# A lower bound from sets of anticommuting Pauli strings: 4 electrons in 4 orbitals of [F···CH₃···OOH]⁻ with C 1.43 Å from F and 2.62 Å from O6

The reacting complex [F···CH₃···OOH]⁻, with C 1.43 Å from F and 2.62 Å from O6, in a straight line. Bond lengths in Å: O6–O7 1.42. We keep 4 electrons in 4 localized RHF/6-31G orbitals, and freeze the other 32. Filled in the mean field: 1 = σ(O6–O7), 2 = p(O6). Empty: 3 = σ*(O6–O7), 4 = σ*(C–F). Only the repulsion integrals that round to at least 30 millihartree in size are kept, and the mean field of the others is included in h.

H = Σ h_pq E_pq + ½ Σ (pq|rs) (E_pq E_rs − δ_qr E_ps), where E_pq = a†_p↑ a_q↑ + a†_p↓ a_q↓. It is defined by these rounded integrals, in units of 10 millihartree, with h_pq = h_qp and (pq|rs) = (qp|rs) = (rs|pq). Any others are zero.
h11 = −233, h22 = −193, h33 = −166, h44 = −13, h13 = −27, h24 = −12, h34 = −1
(11|11) = 75, (11|22) = 51, (11|33) = 68, (11|44) = 17, (22|22) = 75, (22|33) = 61, (22|44) = 20, (33|33) = 72, (33|44) = 18, (44|44) = 62
(13|13) = 21, (23|23) = 3
(11|13) = −6, (11|24) = 3, (22|13) = 16, (22|24) = 6, (33|13) = 5, (33|24) = 4, (44|24) = −3

Proved bounds are rounded outwards, and the gaps between them come from the printed numbers. Means, estimates and other approximate numbers below are rounded one at a time, so a list of them can miss its exact total in the last digit, and one that shows as zero may just be small. The bounds and gains that are used to compare choices come from unrounded coefficients, so a proof with rounded ones can differ from them. Choices that are combined are tuned again together, so their gains do not simply add.

The aim is to bound the lowest energy E with two up and two down electrons from below, mainly by using which terms of H anticommute.

## Pauli strings

Give each spin orbital a qubit, and write a string as its 4 up qubits, a dot and its 4 down qubits. The Jordan–Wigner mapping turns an occupation into (1 − Z)/2, and a hop a†_p a_q + a†_q a_p into (XZ…ZX + YZ…ZY)/2, running from p to q. With fixed numbers of up and down electrons, exchanging X and Y in a half that has an even number of each, as all of ours do, leaves a string's mean unchanged, and so does exchanging the two halves, in a ground state that is even or odd under reversing all spins. So we may add up the coefficients of such equivalent strings, and later use whichever of them is convenient. Then E is the mean, in that ground state, of
−311 + 70 ZIII·IIII + 25 IZII·IIII − 5 IIZI·IIII − 73 IIIZ·IIII + 25.5 ZZII·IIII + 23.5 ZIZI·IIII + 8.5 ZIIZ·IIII + 18.75 ZIII·ZIII + 25.5 ZIII·IZII + 34 ZIII·IIZI + 8.5 ZIII·IIIZ + 29 IZZI·IIII + 10 IZIZ·IIII + 18.75 IZII·IZII + 30.5 IZII·IIZI + 10 IZII·IIIZ + 9 IIZZ·IIII + 18 IIZI·IIZI + 9 IIZI·IIIZ + 15.5 IIIZ·IIIZ − 16 XIXI·IIII − 23 XZXI·IIII + 6 XZXI·ZIII − 16 XZXI·IZII − 5 XZXI·IIZI − 4 IXIX·IIII − 7 IXZX·IIII − 3 ZXZX·IIII − 3 IXZX·ZIII − 6 IXZX·IZII − 4 IXZX·IIZI + 3 IXZX·IIIZ − 2 IIXX·IIII + 21 XZXI·XZXI + 3 IXXI·IXXI

Each string P has P² = 1, so 1 ± P = (1 ± P)²/2 is a square. Bounding every string by itself gives E ≥ −311 − 589 = −900.

## A trial state

H is small enough to diagonalize numerically, so we use the ground state and its energy to choose a short trial state, allowing up to nine configurations and 36 determinants in all. For an upper bound, mix these configurations, where |2200⟩ means a†_1↑ a†_1↓ a†_2↑ a†_2↓ acting on the vacuum, and so on:
φ1 = |2200⟩
φ2 = |0220⟩
φ3 = |2020⟩
The determinant |2200⟩ has the energy −2·233 − 2·193 + 75 + 75 + 4·51 = −498. By the Slater–Condon rules, the lower triangle of ⟨φi|H + 498|φj⟩ is
φ1: 0
φ2: 21, 165
φ3: 3, 0, 77
Take ψ = 50 φ1 − 6 φ2 − 2 φ3. Then ⟨ψ|H + 498|ψ⟩ = −6952 and ⟨ψ|ψ⟩ = 2540, so E ≤ −498 − 6952/2540 ≤ −500.73.

## Using the numbers of electrons

A term c P wastes |c| + c ⟨P⟩, which we work out, like the later slacks and sums of squares, from unrounded means. In ψ, the strings with only Z waste about 282.5, because they can't all take their best signs at once, and the others waste 116.8. But the numbers of electrons are fixed, so
M↑ = ZIII·IIII + IZII·IIII + IIZI·IIII + IIIZ·IIII
is zero. So we can add ½ (M B + B M) for any B, which is the product M B without the pairs of strings that anticommute. Each string in B adds its coefficient to all its products with a single Z, so it can reduce several of them at once. We can also subtract a product (1 ± P)(1 ± P′) of commuting strings, which is a square, and wastes little if one factor nearly vanishes in ψ. We let B have a constant, each single Z and each hop with a nonzero (pq|rr), and allow every product in which P and P′ are single Z, or are ZZ that share a Z. We expect good multiples to cancel the strings whose signs are wrong for ψ, and to leave large ones with the right sign, as the next step will need those. To find the multiples, we don't use ψ, but look ahead, and tune them for a high bound together with sets of anticommuting strings of any size, with a small penalty on the products. We keep those multiples throughout, though others may suit single strings or pairs better. With multiples that were tuned numerically, together with anticommuting sets, adding
M↑ (−15.5 − 9.5 ZIII·IIII − 15 IZII·IIII − 14 IIZI·IIII + 5 IIIZ·IIII − 18 IIII·ZIII − 14.5 IIII·IZII − 16 IIII·IIZI + 4.5 IIII·IIIZ + 3 IXZX·IIII + 3 IIII·IXZX)
and subtracting
(1 + ZIII·IIII)(1 + IZII·IIII) + 0.75(1 + ZIII·IIII)(1 + IIII·ZIII) + 5(1 + ZIII·IIII)(1 − IIII·IIIZ) + 4.25(1 + IZII·IIII)(1 + IIII·IZII) + 2(1 − IIZI·IIII)(1 − IIII·IIZI) + 20(1 − IIIZ·IIII)(1 − IIII·IIIZ)
leaves the constant −377.5 and these strings.

| string | coefficient | mean in ψ |
| --- | --- | --- |
| ZIII·IIII | 47 | −0.97 |
| IIZI·IIII | −16.5 | 0.97 |
| IIIZ·IIII | −43.5 | 1.00 |
| ZIIZ·IIII | 4 | −0.97 |
| ZIII·IZII | −7 | 0.97 |
| IIZI·IIIZ | −2.5 | 0.97 |
| XIXI·IIII | −16 | 0.00 |
| XZXI·IIII | −23 | 0.00 |
| XZXI·ZIII | 6 | 0.00 |
| XZXI·IZII | −16 | 0.00 |
| XZXI·IIZI | −5 | 0.00 |
| IXIX·IIII | −1 | 0.00 |
| IXZX·IIII | −7 | 0.00 |
| IXZX·IZII | −3 | 0.00 |
| IXZX·IIZI | −1 | 0.00 |
| IXZX·IIIZ | 6 | 0.00 |
| IIXX·IIII | −2 | 0.00 |
| XZXI·XZXI | 21 | −0.24 |
| IXXI·IXXI | 3 | −0.08 |

The products waste about 0.2. Now the strings with only Z waste about 2.3 and the others 104.8, and bounding each by itself gives E ≥ −377.5 − 230.5 = −608.

## Pairs of anticommuting strings

Two strings anticommute when the number of places at which they have different letters, neither of them I, is odd. If all the strings in A = Σ c P anticommute with each other, their cross terms cancel and A² = Σ c². So for any r ≥ √(Σ c²), r + A ≥ (r + A)²/2r ≥ 0, and the whole set costs r in place of Σ |c|. We take r to be that root, rounded up. A small term x that joins a large term z then adds only about x²/2z. So we expect a string whose mean is small to do best with a partner that is large and already has the right sign. A large string can be divided among several sets, and it is best divided in proportion to the sizes of its partners.

Searching numerically through the 110 inequivalent pairs for the best bound, and then dropping any that add little, gives these.

| set | r | slack in ψ |
| --- | --- | --- |
| 19.2 ZIII·IIII − 16 XIXI·IIII | 25 | 6.34 |
| 9.5 ZIII·IIII − 8 XZXI·IIII | 12.42 | 3.19 |
| 4 ZIIZ·IIII − 3.3 XZXI·IIII | 5.19 | 1.30 |
| −12.2 IIZI·IIII − 10.2 XZXI·IZII | 15.91 | 4.09 |
| −7 ZIII·IZII − 5.8 XZXI·IZII | 9.1 | 2.32 |
| −16 IIIZ·IIII − 7 IXZX·IIII | 17.47 | 1.47 |
| −6.9 IIIZ·IIII − 3 IXZX·IZII | 7.53 | 0.63 |
| −2.3 IIIZ·IIII − IXZX·IIZI | 2.51 | 0.21 |
| −13.7 IIIZ·IIII + 6 IXZX·IIIZ | 14.96 | 1.26 |
| −4.6 IIIZ·IIII − 2 IIYY·IIII | 5.02 | 0.42 |
| −5 XZXI·IIII + 6 ZIII·XZXI | 7.82 | 7.82 |
| −4.2 XZXI·IIII − 5 IIZI·XZXI | 6.53 | 6.53 |
| 18.3 ZIII·IIII + 15.3 XZXI·XZXI | 23.86 | 2.46 |
| −4.3 IIZI·IIII + 3.6 XZXI·XZXI | 5.61 | 0.60 |
| −2.5 IIZI·IIIZ + 2.1 XZXI·XZXI | 3.27 | 0.35 |
| −2.5 XZXI·IIII + 3 IXXI·IXXI | 3.91 | 3.67 |

That leaves, outside any set,
−IXIX·IIII
whose sizes add up to 1, with a slack of about 1.00 in ψ.
Hence E ≥ −377.5 − 25 − 12.42 − 5.19 − 15.91 − 9.1 − 17.47 − 7.53 − 2.51 − 14.96 − 5.02 − 7.82 − 6.53 − 23.86 − 5.61 − 3.27 − 3.91 − 1 = −544.61.

## Larger sets

The same square shows that the means of anticommuting strings obey the uncertainty relation Σ ⟨P⟩² ≤ 1. The bound above, with its best shares, would be reached if each string had the mean −c/r of its set, or ±1 outside any set. A larger set can help only if those means break the relation. Repeat the numerical search, with sets of any size. Its result includes seven larger sets. The table has the three with the largest r, and for comparison four random sets, cut to their three largest strings. The last column is what each would add alone to the pairs' bound (computed, not proved).

| source | strings | means that reach the bound | their sum of squares | the same sum in ψ | gain |
| --- | --- | --- | --- | --- | --- |
| the search | IIIZ·IIII, IXZX·IIII, IIXX·IIII | 0.92, 0.40, 0.40 | 1.16 | 1.00 | 0.7 |
| the search | IIZI·IIII, XZXI·ZIII, IIYY·IIII, XZXI·XZXI, IXXI·IYYI | 0.77, −0.77, 0.40, −0.64, −0.77 | 2.34 | 1.00 | 5.7 |
| the search | IIIZ·IIII, IXZX·IIIZ, IIXX·IIII | 0.92, −0.40, 0.40 | 1.16 | 1.00 | 0.6 |
| random | IIIZ·IIII, IXZX·IZII, IIXX·IIII | 0.92, 0.40, 0.40 | 1.16 | 1.00 | 0.5 |
| random | ZIII·IZII, XZXI·IIZI, XZXI·XZXI | 0.77, 0.77, −0.64 | 1.59 | 0.99 | 2.5 |
| random | XZXI·IIZI, XZXI·YZYI, IYYI·IYYI | 0.77, −0.64, −0.77 | 1.59 | 0.06 | 1.7 |
| random | IXZX·IIII, IZII·IXZX, IXXI·IYYI | 0.40, 0.40, −0.77 | 0.91 | 0.01 | 0.0 |

In full, that search gives these sets.

| set | r | slack in ψ |
| --- | --- | --- |
| 15.6 ZIII·IIII − 16 XIXI·IIII | 22.35 | 7.19 |
| 22.4 ZIII·IIII − 23 XZXI·IIII | 32.11 | 10.34 |
| −25.5 IIIZ·IIII − 7 IXZX·IIII − 0.7 IIXX·IIII | 26.46 | 0.96 |
| −18 IIIZ·IIII + 4.9 IXZX·IIIZ − 0.5 IIXX·IIII | 18.67 | 0.67 |
| 4 ZIIZ·IIII − 4.5 XZXI·IZII − IXIX·IIII − 0.2 IIYY·IIII | 6.11 | 2.22 |
| 9 ZIII·IIII − 5 XZXI·IIZI + 7.7 XZXI·XZXI | 12.86 | 2.30 |
| −16.5 IIZI·IIII + 6 XZXI·ZIII − 0.6 IIYY·IIII + 13.3 XZXI·XZXI + 1.8 IXXI·IYYI | 22.11 | 2.85 |
| −2.5 IIZI·IIIZ − 3 XZXI·IZII + 1.1 IIIZ·IXZX + 0.3 IYYI·IXXI | 4.07 | 1.63 |
| −7 ZIII·IZII − 8.5 XZXI·IZII − 3 IZII·IXZX + 0.9 IYYI·IYYI | 11.45 | 4.60 |

That leaves, outside any set,
−IXZX·IIZI
whose sizes add up to 1, with a slack of about 1.00 in ψ.
Hence E ≥ −377.5 − 22.35 − 32.11 − 26.46 − 18.67 − 6.11 − 12.86 − 22.11 − 4.07 − 11.45 − 1 = −534.69.

## Result

So −534.69 ≤ E ≤ −500.73 is proved for this Hamiltonian. The window is 33.96 wide (about 340 millihartree). Diagonalizing in floating point gives E ≈ −500.84, which isn't part of the proof.

# The same method for one C–C π bond and one C–H σ bond of vinylcyclopropane with its C1–H7 bond stretched to 1.45 Å

Vinylcyclopropane (C₅H₈, SMILES C=CC1CC1, with its heavy atoms numbered from the left), with its C1–H7 bond stretched from 1.08 to 1.45 Å. Bond lengths in Å: C1–C2 1.32. We keep 4 electrons in 4 atom-centred combinations of RHF/6-31G orbitals, and freeze the other 34. They are 1 = sp(C1→H7), 2 = s(H7), 3 = p(C1), 4 = p(C2). Only the Coulomb integrals (pp|qq) and the larger exchange integrals (pq|pq) are kept, and the mean field of the others is included in h.

H = Σ h_pq E_pq + ½ Σ (pq|rs) (E_pq E_rs − δ_qr E_ps), where E_pq = a†_p↑ a_q↑ + a†_p↓ a_q↓. It is defined by these rounded integrals, in units of 5 millihartree, with h_pq = h_qp and (pq|rs) = (qp|rs) = (rs|pq). Any others are zero.
h11 = −347, h22 = −273, h33 = −313, h44 = −240, h12 = −49, h34 = −32
(11|11) = 146, (11|22) = 82, (11|33) = 115, (11|44) = 62, (22|22) = 146, (22|33) = 63, (22|44) = 41, (33|33) = 119, (33|44) = 66, (44|44) = 124
(13|13) = 11

The aim is to bound the lowest energy E with two up and two down electrons from below, mainly by using which terms of H anticommute.

## Pauli strings

Give each spin orbital a qubit, and write a string as its 4 up qubits, a dot and its 4 down qubits. With fixed numbers of up and down electrons, exchanging X and Y in a half that has an even number of each, as all of ours do, leaves a string's mean unchanged, and so does exchanging the two halves, in a ground state that is even or odd under reversing all spins. So we may add up the coefficients of such equivalent strings, and later use whichever of them is convenient. Then E is the mean, in that ground state, of
−615.75 + 20.5 ZIII·IIII + 14 IZII·IIII + 15 IIZI·IIII + 9 IIIZ·IIII + 41 ZZII·IIII + 52 ZIZI·IIII + 31 ZIIZ·IIII + 36.5 ZIII·ZIII + 41 ZIII·IZII + 57.5 ZIII·IIZI + 31 ZIII·IIIZ + 31.5 IZZI·IIII + 20.5 IZIZ·IIII + 36.5 IZII·IZII + 31.5 IZII·IIZI + 20.5 IZII·IIIZ + 33 IIZZ·IIII + 29.75 IIZI·IIZI + 33 IIZI·IIIZ + 31 IIIZ·IIIZ − 98 XXII·IIII − 64 IIXX·IIII + 11 XZXI·XZXI

Bounding every string by itself gives E ≥ −615.75 − 788.75 = −1404.5.

## A trial state

H is small enough to diagonalize numerically, so we use the ground state and its energy to choose a short trial state, allowing up to nine configurations and 36 determinants in all. For an upper bound, mix these configurations, where |20↑↓⟩ means a†_1↑ a†_1↓ a†_3↑ a†_4↓ acting on the vacuum, and so on:
φ1 = |↑↓↑↓⟩ − |↑↓↓↑⟩ − |↓↑↑↓⟩ + |↓↑↓↑⟩
φ2 = |20↑↓⟩ − |20↓↑⟩
φ3 = |02↑↓⟩ − |02↓↑⟩
φ4 = |↑↓20⟩ − |↓↑20⟩
φ5 = |↑↓02⟩ − |↓↑02⟩
φ6 = |0220⟩
φ7 = |2020⟩
φ8 = |2002⟩
φ9 = |0202⟩
The determinant |↑↓↑↓⟩ has the energy −347 − 273 − 313 − 240 + 82 + 115 + 62 + 63 + 41 + 66 − 11 = −755. By the Slater–Condon rules, the lower triangle of ⟨φi|H + 755|φj⟩ is
φ1: 22
φ2: −196, 126
φ3: −196, 0, 152
φ4: −128, 0, 0, 110
φ5: −128, 0, 0, 0, 134
φ6: 0, 0, −64, −98, 0, 100
φ7: 0, −64, 0, −98, 0, 0, 138
φ8: 0, −64, 0, 0, −98, 0, 0, 99
φ9: 0, 0, −64, 0, −98, 0, 0, 0, 163
Take ψ = 20 φ1 + 15 φ2 + 14 φ3 + 14 φ4 + 12 φ5 + 11 φ6 + 10 φ7 + 11 φ8 + 8 φ9. Then ⟨ψ|H + 755|ψ⟩ = −381051 and ⟨ψ|ψ⟩ = 3528, so E ≤ −755 − 381051/3528 ≤ −863.00.

## Using the numbers of electrons

A term c P wastes |c| + c ⟨P⟩, which we work out, like the later slacks and sums of squares, from unrounded means. In ψ, the strings with only Z waste about 520.7, because they can't all take their best signs at once, and the others waste 20.7. But the numbers of electrons are fixed, so
M↑ = ZIII·IIII + IZII·IIII + IIZI·IIII + IIIZ·IIII
is zero. So we can add ½ (M B + B M) for any B, which is the product M B without the pairs of strings that anticommute. With multiples that were tuned numerically, together with anticommuting sets, adding
M↑ (−14 − 28.75 ZIII·IIII − 11.5 IZII·IIII − 23.25 IIZI·IIII − 9 IIIZ·IIII − 31.25 IIII·ZIII − 11.75 IIII·IZII − 26.25 IIII·IIZI − 8.75 IIII·IIIZ)
and subtracting
2.5(1 + ZIII·IIII)(1 + IIII·ZIII) + 0.25(1 + IIZI·IIII)(1 + IIII·IIZI) + 2.5(1 − IIIZ·IIII)(1 − IIII·IIIZ) + 0.25(1 + ZZII·IIII)(1 + ZIII·ZIII) + 0.5(1 + ZZII·IIII)(1 + ZIII·IZII) + 0.5(1 − ZIIZ·IIII)(1 + ZIII·ZIII) + 4.5(1 − ZIIZ·IIII)(1 − ZIII·IIIZ) + 0.75(1 − IZZI·IIII)(1 + IZII·IZII) + (1 − IZZI·IIII)(1 − IZII·IIZI) + 0.25(1 + IIZZ·IIII)(1 + IIZI·IIZI) + 0.5(1 + IIZZ·IIII)(1 + IIZI·IIIZ)
leaves the constant −701.75 and these strings.

| string | coefficient | mean in ψ |
| --- | --- | --- |
| ZIII·IIII | 1.5 | −0.03 |
| IIZI·IIII | 0.5 | −0.04 |
| ZIIZ·IIII | −1.75 | 0.02 |
| ZIII·ZIII | 2 | −0.29 |
| ZIII·IZII | −2.75 | 0.29 |
| ZIII·IIIZ | −4 | 0.02 |
| IZZI·IIII | −1.5 | 0.02 |
| IZII·IZII | 23.5 | −0.29 |
| IZII·IIZI | −4.75 | 0.02 |
| IIZI·IIZI | 2 | −0.38 |
| IIZI·IIIZ | −2.75 | 0.38 |
| IIIZ·IIIZ | 14.75 | −0.38 |
| XXII·IIII | −98 | 0.95 |
| IIXX·IIII | −64 | 0.92 |
| XZXI·XZXI | 11 | 0.00 |

The products waste about 7.1. Now the strings with only Z waste about 45.7 and the others 20.7, and bounding each by itself gives E ≥ −701.75 − 234.75 = −936.5.

## Pairs of anticommuting strings

Searching numerically through the 26 inequivalent pairs for the best bound, and then dropping any that add little, gives these.

| set | r | slack in ψ |
| --- | --- | --- |
| 1.5 ZIII·IIII − 3.6 XXII·IIII | 3.9 | 0.43 |
| 2 ZIII·ZIII − 4.8 XXII·IIII | 5.2 | 0.04 |
| −2.75 ZIII·IZII − 6.6 XXII·IIII | 7.15 | 0.05 |
| 23.5 IZII·IZII − 56.5 XXII·IIII | 61.2 | 0.45 |
| −1.75 ZIIZ·IIII − 3.6 IIXX·IIII | 4.01 | 0.66 |
| −1.5 IZZI·IIII − 3 IIXX·IIII | 3.36 | 0.57 |
| 2 IIZI·IIZI − 4.1 IIXX·IIII | 4.57 | 0.03 |
| −2.75 IIZI·IIIZ − 5.6 IIXX·IIII | 6.24 | 0.04 |
| 14.75 IIIZ·IIIZ − 29.9 IIXX·IIII | 33.35 | 0.20 |
| −4 ZIII·IIIZ − 8.1 IIII·IIXX | 9.04 | 1.51 |
| −4.75 IZII·IIZI − 9.7 IIII·IIXX | 10.81 | 1.79 |
| −26.5 XXII·IIII + 11 XZXI·XZXI | 28.7 | 3.43 |

That leaves, outside any set,
0.5 IIZI·IIII
whose sizes add up to 0.5, with a slack of about 0.48 in ψ.
Hence E ≥ −701.75 − 3.9 − 5.2 − 7.15 − 61.2 − 4.01 − 3.36 − 4.57 − 6.24 − 33.35 − 9.04 − 10.81 − 28.7 − 0.5 = −879.78.

## Larger sets

Repeat the numerical search, with sets of any size. Its result includes seven larger sets. The table has the three with the largest r, and for comparison four random sets, cut to their three largest strings. The last column is what each would add alone to the pairs' bound (computed, not proved).

| source | strings | means that reach the bound | their sum of squares | the same sum in ψ | gain |
| --- | --- | --- | --- | --- | --- |
| the search | IZII·IIZI, XXII·IIII, XZXI·XZXI | 0.44, 0.92, −0.38 | 1.20 | 0.91 | 1.6 |
| the search | ZIII·IIIZ, XXII·IIII, XZXI·XZXI | 0.44, 0.92, −0.38 | 1.20 | 0.91 | 1.4 |
| the search | IIZI·IIIZ, IIXX·IIII, YZYI·XZXI | 0.44, 0.90, −0.38 | 1.15 | 0.99 | 0.5 |
| random | IIZI·IIII, IIXX·IIII, YZYI·XZXI | −1.00, 0.90, −0.38 | 1.95 | 0.85 | 0.4 |
| random | ZIII·IZII, XXII·IIII, XZXI·XZXI | 0.38, 0.92, −0.38 | 1.15 | 0.99 | 0.9 |
| random | IZZI·IIII, XXII·IIII, XZXI·XZXI | 0.44, 0.92, −0.38 | 1.20 | 0.91 | 0.6 |
| random | IZII·IIZI, IIII·IIXX, XZXI·YZYI | 0.44, 0.90, −0.38 | 1.15 | 0.84 | 0.8 |

In full, that search gives these sets.

| set | r | slack in ψ |
| --- | --- | --- |
| 2 ZIII·ZIII − 4.7 XXII·IIII | 5.11 | 0.04 |
| 23.5 IZII·IZII − 54.8 XXII·IIII | 59.63 | 0.50 |
| 2 IIZI·IIZI − 5.8 IIXX·IIII | 6.14 | 0.04 |
| 14.75 IIIZ·IIIZ − 42.4 IIXX·IIII | 44.9 | 0.27 |
| 1.5 ZIII·IIII − 4 XXII·IIII + 0.8 XZXI·XZXI | 4.35 | 0.50 |
| −2.75 ZIII·IZII − 7.3 XXII·IIII + 1.5 XZXI·XZXI | 7.95 | 0.18 |
| −4 ZIII·IIIZ − 10.6 XXII·IIII + 2.2 XZXI·XZXI | 11.55 | 1.35 |
| −1.5 IZZI·IIII − 4 XXII·IIII + 0.8 XZXI·XZXI | 4.35 | 0.50 |
| −4.75 IZII·IIZI − 12.6 XXII·IIII + 2.6 XZXI·XZXI | 13.72 | 1.60 |
| −1.75 ZIIZ·IIII − 6.1 IIXX·IIII + 1.2 YZYI·XZXI | 6.46 | 0.82 |
| −2.75 IIZI·IIIZ − 9.7 IIXX·IIII + 1.9 YZYI·XZXI | 10.26 | 0.29 |

That leaves, outside any set,
0.5 IIZI·IIII
whose sizes add up to 0.5, with a slack of about 0.48 in ψ.
Hence E ≥ −701.75 − 5.11 − 59.63 − 6.14 − 44.9 − 4.35 − 7.95 − 11.55 − 4.35 − 13.72 − 6.46 − 10.26 − 0.5 = −876.67.

## Result

So −876.67 ≤ E ≤ −863.00 is proved for this Hamiltonian. The window is 13.67 wide (about 68 millihartree). Diagonalizing in floating point gives E ≈ −863.45, which isn't part of the proof.